Anticommuting sets for the XY model on an infinite decorated chain of three sites per cell

Each site has a spin ½ with Pauli matrices X, Y, Z, and a string is a product of these. H is the sum of h over all shifts of the site numbers by multiples of 3. Enclose the ground-state energy per cell, e₀, for
  (a) h = −3X₁X₃ − 2X₂X₃ − X₂X₅ − Y₁Y₃ − 4Y₂Y₃ − Y₂Y₅
  (b) h = X₁X₃ − 3X₂X₃ + X₂X₅ − 2Y₁Y₃ − 2Y₂Y₃ + Y₂Y₅
  (c) h = 3X₁X₃ + X₂X₃ − 3X₂X₅ − 2Y₁Y₃ + 3Y₂Y₃ − 2Y₂Y₅

Bounds are rounded outwards (lower ones down, upper ones up). Percentages come from the rounded numbers as printed.

(a) Giving each term its own lowest eigenvalue, e₀ ≥ −12. After averaging the state over shifts, a string and its shifts have the same mean. These terms anticommute:
  X₁X₃ with Y₂Y₃
  X₂X₃ with Y₁Y₃, Y₂Y₅
  X₂X₅ with Y₂Y₃, Y₅Y₆, Y₅Y₈
  Y₂Y₅ with X₅X₆, X₅X₈
A sum Σ aP of mutually anticommuting strings squares to Σ a², so it is at least −√(Σ a²). Splitting the terms into such groups,
  −3X₁X₃ − 4Y₂Y₃ ≥ −√(9 + 16) = −5
  −2X₂X₃ − Y₁Y₃ ≥ −√(4 + 1) = −√5
  −Y₂Y₅ − X₅X₈ ≥ −√(1 + 1) = −√2
and e₀ ≥ −5 − √2 − √5 ≥ −8.6503.

Putting a = ⟨P⟩ gives Σ⟨P⟩² ≤ 1 on any such set. These inequalities can be added with weights, even where the sets overlap. The weighted sets
  1 × {X₂X₃, Y₁Y₃}
  3 × {X₁X₃, Y₂Y₃}
  1 × {X₂X₅, Y₂Y₃}
  1 × {X₂X₃, Y₂Y₅}
add up to 3⟨X₁X₃⟩² + 2⟨X₂X₃⟩² + ⟨X₂X₅⟩² + ⟨Y₁Y₃⟩² + 4⟨Y₂Y₃⟩² + ⟨Y₂Y₅⟩² ≤ 6. By Cauchy–Schwarz, with each squared coupling divided by its coefficient in that sum,
  ⟨h⟩² ≤ 6·(9/3 + 4/2 + 1 + 1 + 16/4 + 1) = 72,
so e₀ ≥ −6√2 ≥ −8.4853.

For an upper bound, take the state (unnormalized, with Z = 1 on ↑), repeated every three sites:
  |↑↑↑⟩ + 5|↑↑↓⟩ + 4|↑↓↑⟩ + 3|↑↓↓⟩ + 3|↓↑↑⟩ + 4|↓↑↓⟩ + 5|↓↓↑⟩ + |↓↓↓⟩ on sites 1, 2 and 3, with ⟨X₂⟩ = ⟨X₁X₃⟩ = 38/51, ⟨Y₂⟩ = 0, ⟨Y₁Y₃⟩ = 22/51, ⟨X₂X₃⟩ = 46/51, ⟨Y₂Y₃⟩ = 2/3
A term's mean is the product of its parts' means in the blocks. This gives ⟨h⟩ = −3·(38/51) − 2·(46/51) − (38/51)·(38/51) − 22/51 − 4·(2/3) ≤ −7.6924.

Hence −8.4853 ≤ e₀ ≤ −7.6924, a gap of 10% of the trial energy's depth below the spectrum's mean (at 0). A ring of 12 sites gives −7.881 (uncertified).

(b) Term by term, e₀ ≥ −10. Grouping the terms,
  X₁X₃ − 2Y₂Y₃ ≥ −√(1 + 4) = −√5
  −3X₂X₃ − 2Y₁Y₃ ≥ −√(9 + 4) = −√13
  Y₂Y₅ + X₅X₈ ≥ −√(1 + 1) = −√2
and e₀ ≥ −√2 − √5 − √13 ≥ −7.2559.

The weighted sets
  2 × {X₂X₃, Y₁Y₃}
  1 × {X₁X₃, Y₂Y₃}
  1 × {X₂X₅, Y₂Y₃}
  1 × {X₂X₃, Y₂Y₅}
add up to ⟨X₁X₃⟩² + 3⟨X₂X₃⟩² + ⟨X₂X₅⟩² + 2⟨Y₁Y₃⟩² + 2⟨Y₂Y₃⟩² + ⟨Y₂Y₅⟩² ≤ 5. By Cauchy–Schwarz,
  ⟨h⟩² ≤ 5·(1 + 9/3 + 1 + 4/2 + 4/2 + 1) = 50,
so e₀ ≥ −5√2 ≥ −7.0711.

For an upper bound, take these blocks side by side, repeated every six sites:
  3|↑↑↑⟩ − 3|↑↑↓⟩ − 4|↑↓↑⟩ + |↑↓↓⟩ + |↓↑↑⟩ − 4|↓↑↓⟩ − 3|↓↓↑⟩ + 3|↓↓↓⟩ on sites 1, 2 and 3, with ⟨X₂⟩ = ⟨X₁X₃⟩ = −6/7, ⟨Y₂⟩ = 0, ⟨Y₁Y₃⟩ = ⟨Y₂Y₃⟩ = 18/35, ⟨X₂X₃⟩ = 6/7
  3|↑↑↑⟩ + 3|↑↑↓⟩ + 4|↑↓↑⟩ + |↑↓↓⟩ − |↓↑↑⟩ − 4|↓↑↓⟩ − 3|↓↓↑⟩ − 3|↓↓↓⟩ on sites 4, 5 and 6, with ⟨X₅⟩ = ⟨X₅X₆⟩ = 6/7, ⟨Y₅⟩ = 0, ⟨X₄X₆⟩ = −6/7, ⟨Y₄Y₆⟩ = ⟨Y₅Y₆⟩ = 18/35
The terms of h and of its shift by 3 give e₀ ≤ [−6/7 − 3·(6/7) + (−6/7)·(6/7) − 2·(18/35) − 2·(18/35) − 6/7 − 3·(6/7) + (6/7)·(−6/7) − 2·(18/35) − 2·(18/35)]/2 = −1524/245 ≤ −6.2204.

Hence −7.0711 ≤ e₀ ≤ −6.2204, a gap of 14% of the trial energy's depth below the spectrum's mean (at 0). A ring of 12 sites gives −6.476.

(c) Term by term, e₀ ≥ −14. Grouping the terms,
  3X₁X₃ + 3Y₂Y₃ ≥ −√(9 + 9) = −3√2
  X₂X₃ − 2Y₁Y₃ ≥ −√(1 + 4) = −√5
  −2Y₂Y₅ − 3X₅X₈ ≥ −√(4 + 9) = −√13
and e₀ ≥ −3√2 − √5 − √13 ≥ −10.0843.

The weighted sets
  3 × {X₂X₃, Y₁Y₃}
  5 × {X₁X₃, Y₂Y₃}
  1 × {X₂X₅, Y₂Y₃}
  4 × {Y₂Y₅, X₅X₈}
add up to 5⟨X₁X₃⟩² + 3⟨X₂X₃⟩² + 5⟨X₂X₅⟩² + 3⟨Y₁Y₃⟩² + 6⟨Y₂Y₃⟩² + 4⟨Y₂Y₅⟩² ≤ 13. By Cauchy–Schwarz,
  ⟨h⟩² ≤ 13·(9/5 + 1/3 + 9/5 + 4/3 + 9/6 + 4/4) = 3029/30,
so e₀ ≥ −10.0483.

For an upper bound, take the state, repeated every three sites:
  3|↑↑↑⟩ − |↑↑↓⟩ + 3|↑↓↑⟩ − 3|↓↑↓⟩ + |↓↓↑⟩ − 3|↓↓↓⟩ on sites 1, 2 and 3, with ⟨X₂⟩ = ⟨Y₁Y₃⟩ = 18/19, ⟨Y₂⟩ = 0, ⟨X₁X₃⟩ = −18/19, ⟨X₂X₃⟩ = ⟨Y₂Y₃⟩ = −6/19
This gives ⟨h⟩ = 3·(−18/19) − 6/19 − 3·(18/19)·(18/19) − 2·(18/19) + 3·(−6/19) = −3138/361 ≤ −8.6925.

Hence −10.0483 ≤ e₀ ≤ −8.6925, a gap of 16% of the trial energy's depth below the spectrum's mean (at 0). A ring of 12 sites gives −9.360.